A parabolic quantum dot with Rashba coupling and an exchange field

An electron in the continuum plane has H = ½π² + ½r² + 2(σ_xπ_y − σ_yπ_x) + σ_z, with π = p, Pauli matrices σ and ħ = m = e = 1. Enclose E, the second level with J = L_z + σ_z/2 = −1/2.

Bounds, including intermediate ones, are rounded outwards (lower ones down, upper ones up). Relative gaps and percentages come from the printed numbers.

With n₊ and n₋ circular quanta, L_z = n₊ − n₋ and the energy is 1 + n₊ + n₋ + σ_z. The coupling raises n₊ while turning ↑ to ↓, with the squared element 4(n₊ + 1), and raises n₋ while turning ↓ to ↑, with 4(n₋ + 1). The sector is a chain with energies aᵢ and bonds bᵢ from i to i + 1:
i | n₊, n₋, spin | aᵢ | bᵢ²
0 | 0, 0, ↓ | 0 | 4
1 | 0, 1, ↑ | 3 | 4
2 | 1, 1, ↓ | 2 | 8
3 | 1, 2, ↑ | 5 | 8
4 | 2, 2, ↓ | 4 | 12
5 | 2, 3, ↑ | 7 | 12
6 | 3, 3, ↓ | 6 | 16
7 | 3, 4, ↑ | 9 | 16
8 | 4, 4, ↓ | 8 | 20
9 | 4, 5, ↑ | 11 | 20
10 | 5, 5, ↓ | 10 | 24
11 | 5, 6, ↑ | 13 | 24
12 | 6, 6, ↓ | 12 | 28
13 | 6, 7, ↑ | 15 | 28

Cutting the chain gives upper bounds. For lower bounds, Cauchy–Schwarz trades each bond b of the tail for shifts −w and −b²/w of its two sites. If the tail then stays above ε, there are at most as many levels below ε as negative pivots dᵢ = aᵢ − ε − bᵢ²/dᵢ₊₁.

Keep 6 sites, with w alternating between 2.9 and 2.4 from b₅ on. Site 6 becomes 6 − 2.4 − 12/2.9 ≥ −0.54, and site 7 becomes 9 − 2.9 − 16/2.4 ≥ −0.57. Every two sites these rise by 0.62 and 0.33. At ε = −0.66:
  d₅ = 7.66 − 2.9 ≈ 4.76
  d₄ = 4.66 − 12/4.76 ≈ 2.13899
  d₃ = 5.66 − 8/2.13899 ≈ 1.91992
  d₂ = 2.66 − 8/1.91992 ≈ −1.5068
  d₁ = 3.66 + 4/1.5068 ≈ 6.315
  d₀ = 0.66 − 4/6.315 ≈ 0.027
With one negative pivot, E ≥ −0.66. The plain cut at ε = −0.42 has
  d₅ = 7.42
  d₄ = 4.42 − 12/7.42 ≈ 2.80275
  d₃ = 5.42 − 8/2.80275 ≈ 2.5657
  d₂ = 2.42 − 8/2.5657 ≈ −0.698
  d₁ = 3.42 + 4/0.698 ≈ 9.15
  d₀ = 0.42 − 4/9.15 ≈ −0.017
With two negative pivots, E ≤ −0.42.

Keep 12 sites, with w alternating between 2.4 and 2.2 from b₁₁ on. Site 12 becomes 12 − 2.2 − 24/2.4 ≥ −0.20000, and site 13 becomes 15 − 2.4 − 28/2.2 ≥ −0.12728. Every two sites these rise by 0.33 and 0.18. At ε = −0.62858:
  d₁₁ = 13.62858 − 2.4 ≈ 11.22858
  d₁₀ = 10.62858 − 24/11.22858 ≈ 8.491177
  d₉ = 11.62858 − 20/8.491177 ≈ 9.273194
  d₈ = 8.62858 − 20/9.273194 ≈ 6.4718258
  d₇ = 9.62858 − 16/6.4718258 ≈ 7.15632557
  d₆ = 6.62858 − 16/7.15632557 ≈ 4.3927957
  d₅ = 7.62858 − 12/4.3927957 ≈ 4.8968345
  d₄ = 4.62858 − 12/4.8968345 ≈ 2.1780173
  d₃ = 5.62858 − 8/2.1780173 ≈ 1.9555146
  d₂ = 2.62858 − 8/1.9555146 ≈ −1.462415
  d₁ = 3.62858 + 4/1.462415 ≈ 6.36378
  d₀ = 0.62858 − 4/6.36378 ≈ 0.000023
With one negative pivot, E ≥ −0.62858. The plain cut at ε = −0.62838 has
  d₁₁ = 13.62838
  d₁₀ = 10.62838 − 24/13.62838 ≈ 8.867349
  d₉ = 11.62838 − 20/8.867349 ≈ 9.372914
  d₈ = 8.62838 − 20/9.372914 ≈ 6.494572
  d₇ = 9.62838 − 16/6.494572 ≈ 7.1647842
  d₆ = 6.62838 − 16/7.1647842 ≈ 4.3952353
  d₅ = 7.62838 − 12/4.3952353 ≈ 4.8981507
  d₄ = 4.62838 − 12/4.8981507 ≈ 2.1784758
  d₃ = 5.62838 − 8/2.1784758 ≈ 1.9560877
  d₂ = 2.62838 − 8/1.9560877 ≈ −1.461416
  d₁ = 3.62838 + 4/1.461416 ≈ 6.36545
  d₀ = 0.62838 − 4/6.36545 ≈ −0.000012
With two negative pivots, E ≤ −0.62838.

In exact arithmetic, with gaps relative to the oscillator energy 1:
sites | first w | lower | upper | relative gap | seconds
2 | 2.9 | −1.6 | 4.1 | 5.7 | 0.04
3 | 2.6 | −1.2 | 1.3 | 2.5 | 0.04
4 | 3.5 | −1.0 | 0.2 | 1.2 | 0.04
5 | 2.6 | −0.68 | −0.19 | 0.49 | 0.04
6 | 2.9 | −0.66 | −0.42 | 0.24 | 0.04
8 | 2.5 | −0.630 | −0.594 | 0.036 | 0.05
10 | 2.4 | −0.6287 | −0.6253 | 0.0034 | 0.04
12 | 2.4 | −0.62858 | −0.62838 | 2.0e-4 | 0.04
15 | 2.1 | −0.6285601 | −0.6285589 | 1.2e-6 | 0.05
18 | 2.2 | −0.6285600019 | −0.6285599991 | 2.8e-9 | 0.05

The eigenstate's weights on sites 0 to 11 are about 0.3395, 0.0335, 0.0627, 0.1312, 0.2213, 0.1107, 0.0688, 0.0215, 0.0082, 0.0019, 5.3e-4 and 9.8e-5 (uncertified). They give ⟨σ_z⟩ ≈ −0.402. Second-order perturbation theory from site 2 gives 2 − 4/1 − 8/3 ≈ −4.667, which is below the best lower bound by 404% of 1.

The lowest level at six values of J:
J | without the coupling | lower | upper
3/2 | 2 | −1.22267 | −1.22266
1/2 | 1 | −1.53915 | −1.53914
−1/2 | 0 | −1.62398 | −1.62397
−3/2 | 1 | −1.32941 | −1.32940
−5/2 | 2 | −0.89954 | −0.89953
−7/2 | 3 | −0.39226 | −0.39225
Of these, J = −1/2 is the lowest.